A moment bootstrap for the Hubbard model on the Bernal bilayer of honeycomb lattices at n = 3/8

Spin-½ electrons move on an infinite two-dimensional lattice with sites A, B, C and D in each cell. Each cell's bonds, with the far end's cell offset in brackets, are of two types:
  α (in the layers): A–B, C–D, B–A(1,0), D–C(1,0), B–A(0,1), D–C(0,1), with t = 1
  β (between the layers): B–C, with t = 0.25
Coordination numbers are 3 for A and D, and 4 for B and C.

  H = −Σ_bonds t T_ij + Σ_sites U d_i,

with T_ij = Σ_σ (c†_iσ c_jσ + h.c.), n_i = n_i↑ + n_i↓ and d_i = n_i↑ n_i↓. Here U = 8. There are n = 3/8 electrons per site, or 3/2 per cell, and e is the ground-state energy per site. Which families of operators raise the lower bound on e most?

Bounds on e are rounded outwards (lower ones down, upper ones up). Gaps and percentages come from the rounded bounds.

For any operators O_a, the matrix ⟨O_a† O_b⟩ is positive semidefinite. The expectation values (moments) of a ground state averaged over the symmetries of H obey this. So the least energy of all symmetric moments that do, and that have the given density, is a lower bound, which a sum of squares certifies. Sites are named by position, so B10 is site B of cell (1,0). The equations of motion
  [c↑(A11), H] = −[c↑(B01) + c↑(B10) + c↑(B11)] + 8 n↓(A11) c↑(A11),
  [c↑(B00), H] = −[c↑(A00) + c↑(A01) + c↑(A10)] + 8 n↓(B00) c↑(B00) − 0.25 c↑(C00)
suggest which O to try.

Positive density matrices on single bonds, kept throughout, give e ≥ −1.1729. At that optimum the amplitudes g = ⟨c†_i↑ c_j↑⟩ around site B have Σg² = 3 × 0.187² + 0.195² ≈ 0.143, within Pauli's limit ⟨n↑⟩(1 − ⟨n↑⟩) = 0.195 × 0.805 ≈ 0.157. Operators are taken from windows: those of radius 0 to 2, counted in bonds, around the sites A00 B00 A01 A10 hold 4, 11 and 29 sites. Taking as O every c_i and c†_i in the largest window gives −0.9409. That optimum has Σg² = 3 × 0.1547² + 0.0502² ≈ 0.074. The site is empty, spin up, spin down or doubly occupied with probabilities 0.621, 0.1895, 0.1895 and 0, for which Cauchy–Schwarz allows 0.1895(√0.621 + √0)² ≈ 0.118. Adding b_iσ = (2n_i,−σ − 1)c_iσ gives −0.8899. With windows of radius 0, 1 and 2 this bound is −1.1729, −0.9182 and −0.8899.

Upper bounds come from trial states. Uncorrelated sites, filled at random so as to minimize just the on-site terms, have energy 0. A Hartree–Fock state (local spins up to 0.19, a net spin of 0.19 per site) gives e ≤ −0.7022. Separate strips holding 6/7 of the bonds, in matrix-product states of bond dimension 50, give e ≤ −0.6653. A gap is the distance from a lower bound to −0.7022, relative to the energy 0.7022 gained over the uncorrelated sites.

Each round now tries every remaining family and keeps the best. One-site operators fill the window of radius 2, and the others that of radius 1, which has 10 bonds. Here a pair i, j is a bond; a triple i, j, k is any three connected sites; l is two bonds from i; ñ_i = n_i − 1; S is the spin. Adjoints and all spin components are included. The 4-site ρ is the density matrix of the sites B00 C00 D00 A01. A ground state also has ⟨[H, O]⟩ = 0, which is tried for number-conserving O of low degree whose equation needs no new moments. Trials above a size limit were skipped. Each entry is the rise of the rounded lower bound, in percent of the distance 0.1877 from −0.8899 to the upper bound, and 0 stands for anything under 0.05.
family | new moments at first | round 1 | round 2 | round 3 | round 4 | round 5
{n_i, n_i², S_i, c†_i c_j} | 248 | 0 | 0.3 | 0.3 | 0.1 | 0
{c_i c_i, c_i c_j} | 76 | 0 | 0 | 0 | 0 | 0
ñ_i c_j | 158 | 11.2 | 1.4 | kept | kept | kept
S_i c_j | 180 | 21.5 | kept | kept | kept | kept
c†_i c_j c_j | 157 | 0.2 | 1.0 | 0.6 | kept | kept
ñ_i ñ_j | 12 | 0 | 0 | 0 | 0 | 0
S_i b_j | 180 | 16.4 | 1.3 | 0.5 | 0.7 | kept
c†_i c_j c_k | 1111 | 6.9 | not tried | not tried | not tried | not tried
c_i c_j c_k | 149 | 0 | 0 | 0.2 | 0.1 | 0
S_i S_l | 73 | 0 | 0 | 0 | 0 | 0
4-site ρ | 483 | 0.1 | 0.1 | 0 | 0.1 | 0
⟨[H, O]⟩ = 0 | 0 | 0.3 | 0.2 | 0.1 | 0.3 | 0.3
Once S_i c_j is in, the gain from c†_i c_j c_j grows from 0.2% to 1.0%. Most of what S_i b_j offered in round 1 is also supplied by S_i c_j. Most of what ñ_i c_j offered in round 1 is also supplied by S_i c_j.

In the ladder each row adds to those above it. The last columns are some uncertified means at one optimum. Sums and limits use their unrounded values.
added | moments | largest matrix | seconds for this solve alone | lower bound | gap | d_i on B and C | T_ij on α | T_ij on β | S_i·S_j on α | S_i·S_j on β | Σg² | its Cauchy–Schwarz limit
bonds only | 22 | 4 | <0.1 | −1.1729 | 67% | 0.000 | 0.749 | 0.781 | 0.000 | 0.000 | 0.143 | 0.119
c_i | 49 | 29 | <0.1 | −0.9409 | 34% | 0.000 | 0.619 | 0.201 | −0.011 | −0.040 | 0.074 | 0.118
b_i | 117 | 58 | 0.2 | −0.8899 | 27% | 0.001 | 0.589 | 0.163 | −0.062 | −0.053 | 0.067 | 0.125
S_i c_j | 297 | 78 | 0.4 | −0.8496 | 21% | 0.003 | 0.573 | 0.184 | −0.004 | 0.027 | 0.064 | 0.133
ñ_i c_j | 496 | 98 | 0.8 | −0.8469 | 21% | 0.003 | 0.573 | 0.185 | −0.008 | 0.022 | 0.064 | 0.133
c†_i c_j c_j | 735 | 118 | 2 | −0.8457 | 20% | 0.003 | 0.572 | 0.187 | −0.011 | 0.022 | 0.064 | 0.133
S_i b_j | 1072 | 138 | 3 | −0.8443 | 20% | 0.003 | 0.572 | 0.187 | −0.012 | 0.013 | 0.064 | 0.134
⟨[H, O]⟩ = 0 | 1072 | 138 | 3 | −0.8438 | 20% | 0.004 | 0.574 | 0.186 | −0.012 | 0.014 | 0.064 | 0.135

From the bound −0.8438 after round 5, leaving out c_i costs 0.0642; b_i costs 0.0124; S_i c_j costs 0.0092; c†_i c_j c_j costs 0.0019; S_i b_j costs 0.0013; ñ_i c_j costs 0.0012; ⟨[H, O]⟩ = 0 costs 0.0005.

The gap 0.1416 of the best bound splits among the terms of H by the difference of their uncertified means:
term | coefficient per site | mean in the bound | in the best trial state | part of the gap
d_i on A and D | 4 | 0.0034 | 0.0000 | −0.014
d_i on B and C | 4 | 0.0036 | 0.0000 | −0.014
T_ij on α bonds | −1.5 | 0.5736 | 0.4623 | 0.167
T_ij on β bonds | −0.0625 | 0.1856 | 0.1415 | 0.003

Result: −0.8438 ≤ e ≤ −0.7022, a gap of 20%.